Boundary terms in a cluster bound for the Kondo lattice model on the two-leg ladder at n = 1

Spin-½ electrons move on an infinite one-dimensional lattice with sites A and B in each cell. Each site i also has a localized spin ½, labelled i′. Each cell's bonds, with the far end's cell offset in brackets, are of two types:
  α (legs): A–A(1), B–B(1), with t = 1
  β (rungs): A–B, with t = 2
Each site has three bonds.

  H = −Σ_bonds t T_ij + Σ_sites J_K S_i·S_i′,

with T_ij = Σ_σ (c†_iσ c_jσ + h.c.) and S_i the spin at i. Here J_K = 1. There is n = 1 electron per site, and e is the ground-state energy per site.

Take the cluster A0 B0 A1, with sites numbered 1 to 3 in that order. Sites are named by position, so B1 is site B of cell 1. Which equalities between the means of equivalent operators raise its lower bound on e most, starting from equal weights?

Bounds are rounded outwards (lower ones down, upper ones up). Gaps and percentages come from the printed numbers.

Averaging a ground state over the lattice's symmetries keeps its energy and gives equivalent terms equal means. All sites are equivalent. So if a cluster operator h has the same total coefficient, for each type of term, as one cell of H, then 2e = ⟨h⟩, which is at least the lowest level λ of h over all sectors of particle number and Sᶻ. Particle–hole symmetry makes a chemical potential unnecessary. A cluster's means refer to the lowest state of h, or to a mixture if there are several. The cluster has the bonds α 13, β 12. Equal weights give
  h = −2(T_12 + T_13) + (2/3)(S_1·S_1′ + S_2·S_2′ + S_3·S_3′),
and e ≥ −3.0238. The largest sector has 56 states. Some of the means that should agree are (uncertified)
  S_1·S_1′ −0.052, S_2·S_2′ −0.315, S_3·S_3′ −0.315.

Upper bounds come from trial states. Uncorrelated sites, filled at random so as to minimize just the on-site terms, have energy −0.75. A Fermi sea among frozen local spins (hardly any net spin) gives e ≤ −2.0487. Matrix-product states of bond dimension 16, 40 and 100 give e ≤ −2.0970, −2.1161 and −2.1211. A gap is the distance from a lower bound to −2.1211, relative to the energy −0.75 + 2.1211 = 1.3711 gained over the uncorrelated sites.

If operators F and G are equivalent in the lattice, a multiple of F − G may be added to h, and the best one forces ⟨F⟩ = ⟨G⟩. We write q_i = n_i − 1. For the five types of operator whose means disagree most, among simple ones on up to three orbitals, imposing just the most violated relation gives
  S_1·S_1′ − S_2·S_2′, with mean 0.263: e ≥ −2.9821;
  q_2² S_1·S_1′ − q_1² S_2·S_2′, with mean 0.169: e ≥ −2.9846;
  q_3² S_1·S_1′ − q_1² S_3·S_3′, with mean 0.169: e ≥ −2.9846;
  q_1² − q_2², with mean 0.146: e ≥ −2.9761;
  q_1² S_1′·S_2 − q_2² S_1·S_2′, with mean 0.110: e ≥ −3.0093.
Each step below makes such trials and keeps the best, reoptimizing all coefficients. An arrow is a translation, and ~ another symmetry.
step | F | G | their sites | ⟨F⟩, ⟨G⟩ before | both after | lower bound | its rise as a share of the starting gap
1 | q_1² | q_2² | A0 ~ B0 | 0.494, 0.348 | 0.462 | −2.9761 | 5.3%
2 | S_1·S_1′ | S_3·S_3′ | A0 → A1 | −0.038, −0.401 | −0.059 | −2.9283 | 5.3%
3 | S_1·S_1′ | S_2·S_2′ | A0 ~ B0 | −0.059, −0.291 | −0.087 | −2.8683 | 6.6%
4 | S_1′·S_3 | S_1·S_3′ | A0 A1 ~ A0 A1 | 0.036, 0.014 | 0.012 | −2.8683 | 0%
5 | q_2² S_1′·S_2′ | q_1² S_1′·S_2′ | B0 A0 ~ A0 B0 | −0.047, −0.053 | −0.053 | −2.8683 | 0%

At step 3 the largest mismatch, 0.538 between S_2′·S_23 and S_3′·S_23 (with S_ij = ½ c†_i σ c_j + h.c. (σ being the Pauli matrices)), would have gained 0.0268, against 0.0600 for the one kept. Steps 1, 4 and 5 bring in operators that h did not contain. Rounded to three decimals, which removes steps 1, 4 and 5, the final certificate adds to h
  0.667(S_1·S_1′ − S_3·S_3′) + 0.667(S_1·S_1′ − S_2·S_2′).
With 0, 1, 2, … electrons the lowest levels are about 0.00, −3.68, −5.737, −5.737, −5.737, −3.68, 0.00. The proved minimum gives e ≥ −5.7368/2 = −2.8684. A separate certificate, not shown, has less rounded coefficients, and its own minimum over all particle numbers gives −2.8683.

Optimizing the weights of H's terms imposes 2 relations and gives −2.8683. Whole families (on any orbitals, primed or not), with X_ij = Σ_σ (c†_iσ c_jσ + h.c.)(n_i,−σ − ½), add to that:
family | more relations | lower bound | share of that gap closed
+ the families on up to two orbitals together | 6 | −2.8683 | 0%
+ the families on up to three orbitals together | 16 | −2.8679 | 0.1%
The families q_i², S_i·S_j, X_ij, S_k·S_ij and q_k² S_i·S_j, with 16 relations in all, gain next to nothing alone and have no row. The last row took <0.1 s from a warm start, and the five chosen relations reach 99.7% of its gain over their starting point.

The gap 0.7468 of the best bound splits among the terms of H by the difference of their uncertified means:
term | coefficient per site | mean in the bound | in the best trial state | part of the gap
S_i·S_i′ | 1 | −0.0855 | −0.2290 | −0.1435
T_ij on α bonds | −1 | 1.3912 | 0.2843 | 1.1069
T_ij on β bonds | −1 | 1.3912 | 1.6079 | −0.2167
These approximate parts add up to 0.7467.

Result: −2.8679 ≤ e ≤ −2.1211, a gap of 54%. The lower bound comes from adding the families on up to three orbitals together, by a separate certificate that is not shown. The best mean-field energy found, −2.0487, is too high by 0.0724 to 0.8192.